Ground-state positivity for the transverse-field Ising model on a star with four arms

Each site has a spin ½ with Pauli matrices X, Y, Z, and a string is a product of these. Without a trial state, bound ⟨O⟩ from below in every ground state, for
  (a) H = 3Z₁Z₂ + 3Z₁Z₃ + 3Z₁Z₄ + 3Z₁Z₅ − X₁ − X₂ − X₃ − X₄ − X₅
    O = −Z₁Z₃
  (b) H = 2Z₁Z₂ + 2Z₁Z₃ + 2Z₁Z₄ + 2Z₁Z₅ − 5X₁ − 5X₂ − 5X₃ − 5X₄ − 5X₅
    O = X₄
  (c) H = 3Z₁Z₂ + 3Z₁Z₃ + 3Z₁Z₄ + 3Z₁Z₅ − 5X₁ − 5X₂ − 5X₃ − 5X₄ − 5X₅
    O = −Z₁Z₄
  (d) H = −2Z₁Z₂ − 2Z₁Z₃ − 2Z₁Z₄ − 2Z₁Z₅ − X₁ − 4X₂ − 4X₃ − 4X₄ − 4X₅
    O = X₄

Lower bounds are rounded down. Percentages come from the rounded numbers as printed.

(a) No operator A can lower a ground state's energy E₀, so ⟨A†[H, A]⟩ = ⟨A†(H − E₀)A⟩ ≥ 0. Write Re for the Hermitian part. Squares have nonnegative means in any state. A commutator with H has mean 0 in any eigenstate. Take
  A₁ = 9Y₃ + 8iZ₁X₃ + 5iZ₃
    [H, A₁] = −54iZ₁X₃ − 58Y₃ − 16Y₁X₃ − 18iZ₃
    Re(A₁†[H, A₁]) = −1044 − 950Z₁Z₃ + 128X₁ + 452X₃ − 80Y₁Y₃
  A₂ = 2 − 4X₁ + 2iY₁Z₃ + iZ₁Y₃
    A₂†A₂ = 25 − 16X₁ + 16Z₁Z₃ − 8Y₁Y₃ + 4X₁X₃
  i[H, Z₁Y₃]/2 = 3X₃ − Y₁Y₃ + Z₁Z₃, whose mean is 0
Let W = Re(A₁†[H, A₁]) + 8A₂†A₂ − 150(i[H, Z₁Y₃]/2), and compare it with O term by term:
operator | coefficient in W | in 972·O
Z₁Z₃ | −950 + 8·16 − 150 = −972 | −972
X₁ | 128 + 8·(−16) = 0 | 0
X₃ | 452 − 150·3 = 2 | 0
Y₁Y₃ | −80 + 8·(−8) − 150·(−1) = 6 | 0
X₁X₃ | 8·4 = 32 | 0
1 | −1044 + 8·25 = −844 | 0
So 972·O = W + 844 − 2X₃ − 6Y₁Y₃ − 32X₁X₃. As ⟨W⟩ ≥ 0 and no string's mean exceeds 1 in size, ⟨O⟩ ≥ (844 − 2 − 6 − 32)/972 = 67/81 ≥ 0.8271.

Numerically (uncertified) the mean is 0.941, of which the bound proves 88%.

(b) Take
  A₁ = 6Y₄ + 7iZ₄ − iZ₁X₄
    [H, A₁] = −24iZ₁X₄ − 66Y₄ + 10Y₁X₄ − 60iZ₄
    Re(A₁†[H, A₁]) = −792 − 78Z₁Z₄ + 10X₁ + 822X₄ + 70Y₁Y₄
  i[H, Z₁Y₄]/2 = 2X₄ − 5Y₁Y₄ + 5Z₁Z₄, whose mean is 0
Let W = Re(A₁†[H, A₁]) + 14(i[H, Z₁Y₄]/2):
operator | in W | in 850·O
X₄ | 822 + 14·2 = 850 | 850
Z₁Z₄ | −78 + 14·5 = −8 | 0
X₁ | 10 | 0
Y₁Y₄ | 70 + 14·(−5) = 0 | 0
1 | −792 | 0
So 850·O = W + 792 + 8Z₁Z₄ − 10X₁. Thus ⟨O⟩ ≥ (792 − 8 − 10)/850 = 387/425 ≥ 0.9105.

Numerically the mean is 0.978, of which the bound proves 93%.

(c) Take
  A₁ = 7X₄ − 2iZ₁Y₄
    [H, A₁] = 42iZ₁Y₄ − 12X₄ + 20Y₁Y₄ − 20Z₁Z₄
    Re(A₁†[H, A₁]) = −168 − 318Z₁Z₄ + 40X₁ + 40X₄
  A₂ = 9Z₁Z₄ + 3X₁ − 4iY₁Z₄ − 5iZ₁Y₄
    A₂†A₂ = 131 − 72X₁ − 90X₄ + 24Z₁Z₄ − 30Y₁Y₄ + 40X₁X₄
  i[H, Z₁Y₄]/2 = 3X₄ − 5Y₁Y₄ + 5Z₁Z₄, whose mean is 0
Let W = 3Re(A₁†[H, A₁]) + A₂†A₂ − 6(i[H, Z₁Y₄]/2):
operator | in W | in 960·O
Z₁Z₄ | 3·(−318) + 24 − 6·5 = −960 | −960
X₁ | 3·40 − 72 = 48 | 0
X₄ | 3·40 − 90 − 6·3 = 12 | 0
Y₁Y₄ | −30 − 6·(−5) = 0 | 0
X₁X₄ | 40 | 0
1 | 3·(−168) + 131 = −373 | 0
So 960·O = W + 373 − 48X₁ − 12X₄ − 40X₁X₄. Thus ⟨O⟩ ≥ (373 − 48 − 12 − 40)/960 = 91/320 ≥ 0.2843.

Numerically the mean is 0.322, of which the bound proves 88%.

(d) Take
  A₁ = 5Y₄ + 6iZ₄ + iZ₁X₄
    [H, A₁] = 20iZ₁X₄ − 44Y₄ − 2Y₁X₄ − 40iZ₄
    Re(A₁†[H, A₁]) = −440 + 56Z₁Z₄ + 2X₁ + 464X₄ − 12Y₁Y₄
  i[H, Z₁Y₄]/2 = −2X₄ − Y₁Y₄ + 4Z₁Z₄, whose mean is 0
Let W = Re(A₁†[H, A₁]) − 14(i[H, Z₁Y₄]/2):
operator | in W | in 492·O
X₄ | 464 − 14·(−2) = 492 | 492
Z₁Z₄ | 56 − 14·4 = 0 | 0
X₁ | 2 | 0
Y₁Y₄ | −12 − 14·(−1) = 2 | 0
1 | −440 | 0
So 492·O = W + 440 − 2X₁ − 2Y₁Y₄. Thus ⟨O⟩ ≥ (440 − 2 − 2)/492 = 109/123 ≥ 0.8861.

Numerically the mean is 0.921, of which the bound proves 96%.